Gap of a valence-bond solid of spins 2 and 3

An infinite chain repeats the sites A, B, C, D, of spins 2, 2, 3, 3. H = Σhᵢ has P(4) on AB, P(3) + P(4) + P(5) on BC, 2P(4) + 2P(5) + 2P(6) on CD and P(3) + P(4) + P(5) on DA, where P(J) projects two neighbours on total spin J. Bound the bulk gap Δ.

All bounds are rounded outwards (lower ones down, upper ones up). The percentage width comes from the printed bounds, as does the percentage after “at least”, which is rounded down.

The ground state Ω has n = 1, 3, 3, 3 spin-½ singlets on AB, BC, CD, DA, which caps J at 3, 2, 3, 2, and is unique by the AKLT argument. With x = Sᵢ·Sᵢ₊₁:
AB: J = 0, 1, 2, 3, 4 has x = −6, −5, −3, 0, 4, so h = (x + 6)(x + 5)(x + 3)x/2520
BC, DA: J = 1, 2, 3, 4, 5 has x = −8, −6, −3, 1, 6, so h = (x + 8)(x + 6)(3x² − 26x + 63)/2520
CD: J = 0, 1, 2, 3, 4, 5, 6 has x = −12, −11, −9, −6, −2, 3, 9, so h = (x + 12)(x + 11)(x + 9)(x + 6)(2x² − 26x + 75)/170100

Upper bounds. The single mode ΣuᵢSᵢᶻΩ is orthogonal to Ω. Sᵢᶻ raises a bond's total spin J by at most 1, so the bond costs K|uᵢ − uᵢ₊₁|², with K the product of the top J's probability, the mean squared matrix element and the first penalty. Correlations are ⟨SᵢᶻSⱼᶻ⟩ = (Sᵢ+1)(Sⱼ+1)/3 times −n/(n+2) for each bond between.
bond | J: probability | squared element | K | −n/(n+2)
AB | 0: 1/10, 1: 27/100, 2: 7/20, 3: 7/25 | 3 → 4: 3/7 | 3/25 | −1/3
BC | 1: 3/5, 2: 2/5 | 2 → 3: 6/5 | 12/25 | −3/5
CD | 0: 1/7, 1: 12/35, 2: 12/35, 3: 6/35 | 3 → 4: 11/7 | 132/245 | −3/5
DA | 1: 3/5, 2: 2/5 | 2 → 3: 6/5 | 12/25 | −3/5
For uᵢ = (−1)ⁱ a cell has energy 7932/1225 and squared norm 1406/29, so Δ ≤ 0.134. Multiplying uᵢ by 3, 3, 2, 2 on A, B, C, D changes these to 45252/1225 and 8134/29, so Δ ≤ 0.132. Optimizing a plane wave that alters Ω's matrix-product tensors on 1, 2 sites (34, 180 parameters, 0.1 s) gives Δ ≤ 0.131, 0.0925 at a phase per cell of 0. On 1 site, waves with Sᶻ = 0, 1, 2 give 0.131, 0.131, 0.405.

On three sites the penalized spins of the two bonds overlap by 6j symbols. The lowest sectors of h₁ + h₂ with several states in which both bonds can be penalized:
sites | total spin | bond spins | overlaps | least nonzero level
ABC | 2 | 4 × 3,4 | [[√21/14,1/14]] | (E − 1)(98E² − 196E + 87) = 0, E = (14 − √22)/14
ABC | 3 | 4 × 3,4,5 | [[√385/35,√55/35,√5/70]] | (E − 1)²(980E² − 1960E + 627) = 0, E = (70 − √1765)/70
ABC | 4 | 4 × 3,4,5 | [[√231/21,3/7,1/√84]] | (E − 1)²(196E² − 392E + 55) = 0, E = (14 − √141)/14
BCD | 2 | 3,4,5 × 4 | [[√385/35], [√55/35], [√5/70]] | (E − 1)²(490E² − 1470E + 627) = 0, E = 0.5149
BCD | 3 | 3,4,5 × 4,5 | [[√77/14,√77/21], [1/2,1/7], [1/7,1/42]] | (E − 1)(14406E⁴ − 86436E³ + 162533E² − 98637E + 9075) = 0, E = 0.1112
BCD | 4 | 3,4,5 × 4,5,6 | [[√231/154,2/3,√286/66], [69√55/770,4√105/105,√(13/2310)], [3√2145/385,√455/210,1/√6930]] | (E − 3)(6174E⁴ − 37044E³ + 77049E² − 64449E + 18271) = 0, E = 0.6224
DAB has the same least levels as ABC.
CDA has the same least levels as BCD.
Over all sectors, listed or not, the nonzero levels are at least 0.1518 on ABC and DAB; 0.1111 on BCD and CDA. As H² ≥ Σ(hᵢ + hᵢ₊₁)² − Σhᵢ², and h² is at most its largest weight times h, H² ≥ γH holds with γ, set by CD, equal to 0.1111 + 0.1111 − 2, which is not positive.

Lower bounds. Let εₘ be the least nonzero level of m consecutive terms with open ends. Terms more than 1 apart commute, so their products are ≥ 0, and ‖h‖ ≤ 2. Squaring the block and adding its translates, as Knabe did, then gives Δ ≥ (mεₘ − 2)/(m − 1), which no length below makes positive. More flexibly, a semidefinite program makes Σᵢⱼhᵢhⱼ/(m − |i − j|) − γΣhᵢ/m + Y⊗1 − 1⊗Y ≥ 0 on the block, where Y acts on the excited states of m − 1 terms, within each total spin. Over all translates Y cancels and only distant products are missing, so H² ≥ γH and Δ ≥ γ.
m | largest matrix | εₘ ≥ | its total spin and sites | unknowns in Y | γ | seconds
2 | 5 | 0.1111 | 3, BCD | 10 | fails (≈ −0.91) | 0.1
3 | 22 | 0.1049 | 1, BCDA | 206 | fails (≈ −0.057) | 0.5
4 | 120 | 0.1019 | 3, ABCDA | 4585 | 0.0728 | 29

What mattered at m = 4. Each version of that inequality is limited by a worst block state (uncertified), whose products at distance 0, 1, … add up to about the best γ, in units of its energy. With Y = 0 it has 14, 36, 36, 14% of its energy on successive terms (averaged over degenerate states), whereas Y forces equal shares, on average over where the block starts.
version | % of its energy in the leading parts of h | products by distance | γ
Y = 0 | BC(3): 24, DA(3): 24, CD(4): 23, AB(4): 10, the rest: 19 | 1.256, −1.594, 0.135, 0.002 | none
no products beyond distance 1 | CD(4): 22, BC(3): 22, DA(3): 22, AB(4): 12, the rest: 22 | 1.275, −1.591 | none
full | BC(3): 25, DA(3): 25, CD(4): 21, AB(4): 17, the rest: 12 | 1.2418, −1.3928, 0.2156, 0.0082 | 0.0728

So 0.0728 ≤ Δ ≤ 0.0925, a width of 21% of the upper bound. The bound from the best explicit u above is too high by at least 42%.